Casimir bounds for Fe₆Mn₂ as a triply bridged double cubane

Sites 1, 8 are Mn²⁺ (s = 5/2); sites 2…7 are Fe³⁺ (s = 5/2). H = Σ J Sᵢ·Sⱼ over 15 bonds (model values, cm⁻¹):
J = 60 on 2–3, 2–4, 3–4, 5–6, 5–7, 6–7
J = 50 on 2–7, 3–6, 4–5
J = 10 on 1–2, 1–3, 1–4, 5–8, 6–8, 7–8
Bound E₀, the lowest of its 1,679,616 energies, by splitting H into solvable pieces.

Bounds are rounded outwards (lower ones down, upper ones up). Gaps, the slack and its shares come from the printed numbers.

If H is a sum of pieces, E₀ is at least the sum of their lowest eigenvalues. S(A) sums the spins on the sites A, so S(A)² = Σ s(s+1) + 2Σ Sᵢ·Sⱼ. Two such spins of sizes a and b, coupled to c (written a ⊗ b → c), have S(A)·S(B) = [c(c+1) − a(a+1) − b(b+1)]/2. Images are under the 12 symmetries generated by (3 4)(5 6), (2 3)(6 7) and (1 8)(2 5)(3 6)(4 7).

Minimizing each bond, E₀ ≥ −6×10×(5/2)×(5/2 + 1) − 6×60×(5/2)×(5/2 + 1) − 3×50×(5/2)×(5/2 + 1) = −4987.5. That would need S₂·S(1,3,4,7) = −4×8.75 = −35, below its minimum −27.5.

A star is a site with some of its neighbours. A linear program shares the couplings among stars:
  10 S₂·S(1,3,4,7) ≥ −10×(5/2)×(10 + 1) = −275 [6 images]
  15 S₂·S(3,4,7) ≥ −15×(5/2)×(15/2 + 1) = −318.75; likewise S₃·S(2,4,6), S₄·S(2,3,5), S₅·S(4,6,7), S₆·S(3,5,7) and S₇·S(2,5,6)
  5 S₂·S(3,4) ≥ −5×(5/2)×(5 + 1) = −75; likewise S₃·S(2,4), S₄·S(2,3), S₅·S(6,7), S₆·S(5,7) and S₇·S(5,6)
Pairs in several pieces get their full J: 2×15 + 2×10 + 2×5 = 60 on 2–3; 2×15 + 2×10 = 50 on 2–7 (and pairs equivalent by symmetry). So E₀ ≥ −6×275 − 6×318.75 − 6×75 = −4012.5. No weights do better: ⟨Sᵢ·Sⱼ⟩ = −6.25 on 1–2, 1–3, 1–4, 2–7, 3–6, 4–5, 5–8, 6–8, 7–8; −7.5 on 2–3, 2–4, 3–4, 5–6, 5–7, 6–7 obeys all such inequalities at this energy. But it makes S(1,2,3,4)² = 35 + 2×(−3×6.25 − 3×7.5) = −47.5, below its minimum 0.

Adding triangles and tetrahedra:
  5 S(1,2,3,4)² ≥ 0; likewise S(5,6,7,8)²
  25 S(2,3,4)² ≥ 25×(1/2)×(3/2) = 18.75; likewise S(5,6,7)²
  50 S₂·S₇ ≥ −50×(5/2)×(5/2 + 1) = −437.5; likewise S₃·S₆ and S₄·S₅
Pairs in several pieces get their full J: 50 + 10 = 60 on 2–3 (and pairs equivalent by symmetry). Subtract the squares' s(s+1) terms, 190×8.75 = 1662.5. So E₀ ≥ 2×18.75 − 3×437.5 − 1662.5 = −2937.5. Bicliques such as S(1,2)·S(3,4) gain nothing.

S(A)², S(B)² and S(A)·S(B) commute, so mixed pieces are solvable too, bonded or not:
  4.4 S₂·S(1,3,4,7) + 0.9 S(1,3,4,7)² is least at 5/2 ⊗ 6 → 7/2: 4.4×(−17.5) + 0.9×42 = −39.2 [6 images]
  17.2 S₂·S(3,4,7) + 3.9 S(3,4,7)² is least at 5/2 ⊗ 11/2 → 3: 17.2×(−16.25) + 3.9×35.75 = −140.075 [6 images]
  −1.8 S₂·S(5,6,8) + 0.5 S(5,6,8)² is least at 5/2 ⊗ 9/2 → 7: −1.8×11.25 + 0.5×24.75 = −7.875 [6 images]
  −7.8 S₂·S(5,6) + 3.1 S(5,6)² is least at 5/2 ⊗ 3 → 11/2: −7.8×7.5 + 3.1×12 = −21.3 [6 images]
  6.8 S₂·S₇ ≥ −6.8×(5/2)×(5/2 + 1) = −59.5; likewise S₃·S₆ and S₄·S₅
Pairs in several pieces get their full J: 4.4 + 2×1.8 + 2×1 = 10 on 1–2; 1.8 − 1.8 = 0 on 1–5; 2×17.2 + 7.8 + 6.2 + 2×4.4 + 1.8 + 1 = 60 on 2–3; 2×7.8 + 2×1.8 − 2×1.8 − 2×7.8 = 0 on 2–5; 2×17.2 + 6.8 + 2×4.4 = 50 on 2–7 (and pairs equivalent by symmetry). Subtract the squares' s(s+1) terms, 138×8.75 = 1207.5. So E₀ ≥ −6×39.2 − 6×140.075 − 6×7.875 − 6×21.3 − 3×59.5 − 1207.5 = −2636.7.

Any state's mean energy bounds E₀ from above. A collinear state with 2, 3, 5, 8 down frustrates 1–4, 2–3, 5–8, 6–7 and gives −4×375 − 3×312.5 − 4×62.5 + 2×62.5 + 2×375 = −1812.5. In a coupled state Sᵢ acts as gᵢS(A) (projection theorem), with g = 1 at first. Joining A to B adds the energy K times the product S(A)·S(B), where K = Σ J gᵢgⱼ over the bonds between them:
  Align S(2,8) to 5: g = 1/2.
  Align S(4,6) to 5: g = 1/2.
  S(4,6) with S₅, 5 ⊗ 5/2 → 5/2: product (8.75 − 30 − 8.75)/2 = −15, K = 50×(1/2) + 60×(1/2) = 55, energy −825; g scales by (30 − 15)/8.75 = 12/7 and −5/7.
  S₃ with S(4,5,6), 5/2 ⊗ 5/2 → 1: product (2 − 8.75 − 8.75)/2 = −7.75, K = 60×(6/7) + 50×(6/7) = 660/7, energy −5115/7; g scales by 1/2 and 1/2.
  S(3,4,5,6) with S₇, 1 ⊗ 5/2 → 7/2: product (15.75 − 2 − 8.75)/2 = 2.5, K = 60×(−5/14) + 60×(3/7) = 30/7, energy 75/7; g scales by (2 + 2.5)/15.75 = 2/7 and 5/7.
  S(2,8) with S(3…7), 5 ⊗ 7/2 → 3/2: product (3.75 − 30 − 15.75)/2 = −21, K = 60×(1/7)×(1/2) + 60×(6/49)×(1/2) + 50×(1/2)×(5/7) + 10×(−5/49)×(1/2) + 10×(6/49)×(1/2) + 10×(1/2)×(5/7) = 1445/49, energy −4335/7; g scales by (30 − 21)/3.75 = 12/5 and −7/5.
  S₁ with S(2…8), 5/2 ⊗ 3/2 → 1: product (2 − 8.75 − 3.75)/2 = −5.25, K = 10×(6/5) + 10×(−1/5) + 10×(−6/35) = 58/7, energy −43.5.
So E₀ ≤ −825 − 5115/7 + 75/7 − 4335/7 − 43.5 = −30909/14, with S = 1.

method | certified E₀ | relative gap to −2490.5
15 bonds | ≥ −4987.5 | 100%
+ 74 stars | ≥ −4012.5 | 61%
+ 10 triangles and tetrahedra | ≥ −2937.5 | 18%
+ 9 bicliques | ≥ −2937.5 | 18%
27 pieces as above | ≥ −2636.7 | 5.9%
best mixed pieces found (<0.1 s) | ≥ −2633.7 | 5.7%
SDP, ⟨O†O⟩ ≥ 0 for O linear in the spins (6 moments, <0.1 s) | ≥ −2902.1 | 17%
SDP, O quadratic (59 moments, <0.1 s) | ≥ −2551.2 | 2.4%
collinear | ≤ −1812.5 | 27%
coupled | ≤ −2207.7 | 11%
matrix-product state (80 multiplets kept, S = 2, 4 s) | ≤ −2490.5 | 0

Uncertified ⟨Sᵢ·Sⱼ⟩, averaged over images, in the matrix-product state (coupled state in brackets): −0.39 (−2.01) on 1–2, −3.78 (−2.79) on 2–3, −7.38 (−7.21) on 2–7. The last split's slack, −2490.5 + 2636.7 = 146.2, divides among its pieces by how far their means in that state (from unrounded correlations) exceed their minima:
piece | mean | minimum | share with images
4.4 S₂·S(1,3,4,7) + 0.9 S(1,3,4,7)² | −32.3 | −39.2 | 28%
6.8 S₂·S₇ | −50.2 | −59.5 | 19%
−1.8 S₂·S(5,6,8) + 0.5 S(5,6,8)² | −3.3 | −7.875 | 19%
17.2 S₂·S(3,4,7) + 3.9 S(3,4,7)² | −135.6 | −140.075 | 18%
−7.8 S₂·S(5,6) + 3.1 S(5,6)² | −17.6 | −21.3 | 15%
Rounding makes the shares total 99%.